Moments of a positive wave function for a linear rotor in an axial field

(a) A linear rotor has H = L² + V with V = −6 cos²θ, in units of its rotational constant. E₀ is its lowest energy with L_z = 1. Enclose E₀ by the method of Handy and Bessis, with no trial state.
(b) As in (a), with V = −10 cos²θ.

Bounds are rounded outwards (lower ones down, upper ones up). Gaps and percentages come from the rounded numbers as printed.

(a) Writing ψ = f(θ) sin θ e^(iϕ) turns H into −∇² + V on f, where ∇²f = f″ + 3f′ cot θ, with weight sin³θ, and V gains the constant 2. With c = cos θ ∈ [−1, 1] and the constant 2 included, V = 2 − 6c².

The lowest eigenfunction f is positive, so μₙ = (c²ⁿ, f) are moments of a positive measure; set μ₀ = 1. Moving H onto the test function gives Eμₙ = (Hc²ⁿ, f), which fixes each next moment.

Eμ₀ = 2μ₀ − 6μ₁ gives μ₁ = (2 − E)/6. As 1 − c² ≥ 0, μ₀ − μ₁ ≥ 0, that is E ≥ −4. As c² ≥ 0, μ₁ ≥ 0, that is E ≤ 2.

Eμ₁ = −2μ₀ + 12μ₁ − 6μ₂ gives μ₂ = (E² − 14E + 12)/36. As c²(1 − c²) ≥ 0, μ₁ − μ₂ ≥ 0, that is 8E − E² ≥ 0. Its real zeros are near 0 and 8.00. It is negative on [−4, −0.01], so E₀ > −0.01. By Cauchy–Schwarz, μ₀μ₂ − μ₁² ≥ 0, that is E ≤ 0.8.

Eμ₂ = −12μ₁ + 30μ₂ − 6μ₃ gives μ₃ = (−E³ + 44E² − 360E + 216)/216. By Cauchy–Schwarz with weight 1 − c², (μ₀ − μ₁)(μ₂ − μ₃) − (μ₁ − μ₂)² ≥ 0, that is −3E³ + 10E² + 160E − 96 ≥ 0. Its real zeros are near −6.16, 0.58250 and 8.91. It is negative on [−0.01, 0.582], so E₀ > 0.582. By Cauchy–Schwarz with weight c², μ₁μ₃ − μ₂² ≥ 0, that is −3E³ + 38E² − 100E + 48 ≥ 0. Its real zeros are near 0.61809, 2.80 and 9.25. It is negative on [0.619, 0.8], so E₀ < 0.619.

Eμ₃ = −30μ₂ + 56μ₃ − 6μ₄ gives μ₄ = (E⁴ − 100E³ + 2644E² − 17856E + 9936)/1296. By Cauchy–Schwarz with weight c² − c⁴, (μ₁ − μ₂)(μ₃ − μ₄) − (μ₂ − μ₃)² ≥ 0, that is −13E⁵ + 568E⁴ − 6736E³ + 23544E² + 5184E − 10368 ≥ 0. Its real zeros are near −0.700, 0.606142, 7.49, 9.28 and 27.0. It is negative on [0.582, 0.6061], so E₀ > 0.6061. By Cauchy–Schwarz with weight c⁴, μ₂μ₄ − μ₃² ≥ 0, that is −13E⁵ + 700E⁴ − 11980E³ + 71520E² − 98928E + 36288 ≥ 0. Its real zeros are near 0.607195, 1.15, 9.28, 16.3 and 26.5. It is negative on [0.6072, 0.619], so E₀ < 0.6072.

So 0.60610 ≤ E₀ ≤ 0.60720, a gap of 0.017% of the height above the bottom of the well (6.61). Numerically (uncertified) E₀ ≈ 0.606720. On the same scale the lower bounds −4.00000, −0.01000, 0.58200 and 0.60610 miss it by 70%, 9.3%, 0.37% and 0.0094%, and the upper bounds 2.00000, 0.80000, 0.61900 and 0.60720 by 21%, 2.9%, 0.19% and 0.0073%.

(b) With c = cos θ ∈ [−1, 1] and the constant 2 included, V = 2 − 10c².

Eμ₀ = 2μ₀ − 10μ₁ gives μ₁ = (2 − E)/10. As 1 − c² ≥ 0, μ₀ − μ₁ ≥ 0, that is E ≥ −8. As c² ≥ 0, μ₁ ≥ 0, that is E ≤ 2.

Eμ₁ = −2μ₀ + 12μ₁ − 10μ₂ gives μ₂ = (E² − 14E + 4)/100. As c²(1 − c²) ≥ 0, μ₁ − μ₂ ≥ 0, that is −E² + 4E + 16 ≥ 0. Its real zeros are near −2.472 and 6.47. It is negative on [−8, −2.5], so E₀ > −2.5. By Cauchy–Schwarz, μ₀μ₂ − μ₁² ≥ 0, that is E ≤ 0.

Eμ₂ = −12μ₁ + 30μ₂ − 10μ₃ gives μ₃ = (−E³ + 44E² − 304E − 120)/1000. By Cauchy–Schwarz with weight 1 − c², (μ₀ − μ₁)(μ₂ − μ₃) − (μ₁ − μ₂)² ≥ 0, that is −9E³ − 46E² + 672E + 512 ≥ 0. Its real zeros are near −11.3, −0.7306 and 6.90. It is negative on [−2.5, −0.74], so E₀ > −0.74. By Cauchy–Schwarz with weight c², μ₁μ₃ − μ₂² ≥ 0, that is −9E³ + 94E² − 188E − 128 ≥ 0. Its real zeros are near −0.53208, 3.65 and 7.33. It is negative on [−0.532, 0], so E₀ < −0.532.

Eμ₃ = −30μ₂ + 56μ₃ − 10μ₄ gives μ₄ = (E⁴ − 100E³ + 2468E² − 12704E − 7920)/10000. By Cauchy–Schwarz with weight c² − c⁴, (μ₁ − μ₂)(μ₃ − μ₄) − (μ₂ − μ₃)² ≥ 0, that is −13E⁵ + 444E⁴ − 2752E³ − 8264E² + 64512E + 40960 ≥ 0. Its real zeros are near −4.30, −0.599025, 6.37, 7.69 and 25.0. It is negative on [−0.74, −0.5991], so E₀ > −0.5991. By Cauchy–Schwarz with weight c⁴, μ₂μ₄ − μ₃² ≥ 0, that is −13E⁵ + 664E⁴ − 10572E³ + 48976E² − 6448E − 23040 ≥ 0. Its real zeros are near −0.589135, 0.837 and 7.61. It is negative on [−0.5891, −0.532], so E₀ < −0.5891.

Eμ₄ = −56μ₃ + 90μ₄ − 10μ₅ gives μ₅ = (−E⁵ + 190E⁴ − 10908E³ + 210184E² − 965200E − 645600)/100000. As c⁸(1 − c²) ≥ 0, μ₄ − μ₅ ≥ 0, that is E⁵ − 180E⁴ + 9908E³ − 185504E² + 838160E + 566400 ≥ 0. Its real zeros are near −0.594918, 7.59, 25.2, 51.9 and 95.9. It is negative on [−0.5991, −0.595], so E₀ > −0.595. As c⁶(1 − c²)² ≥ 0, μ₃ − 2μ₄ + μ₅ ≥ 0, that is −E⁵ + 170E⁴ − 9008E³ + 165224E² − 741520E − 499200 ≥ 0. Its real zeros are near −0.592449, 7.61, 25.2, 50.3 and 87.6. It is negative on [−0.5924, −0.5891], so E₀ < −0.5924.

So −0.59500 ≤ E₀ ≤ −0.59240, a gap of 0.028% of the height above the bottom of the well (9.41). Numerically (uncertified) E₀ ≈ −0.593577. On the same scale the lower bounds −8.00000, −2.50000, −0.74000, −0.59910 and −0.59500 miss it by 79%, 20%, 1.6%, 0.059% and 0.015%, and the upper bounds 2.00000, 0.00000, −0.53200, −0.58910 and −0.59240 by 28%, 6.3%, 0.65%, 0.048% and 0.013%.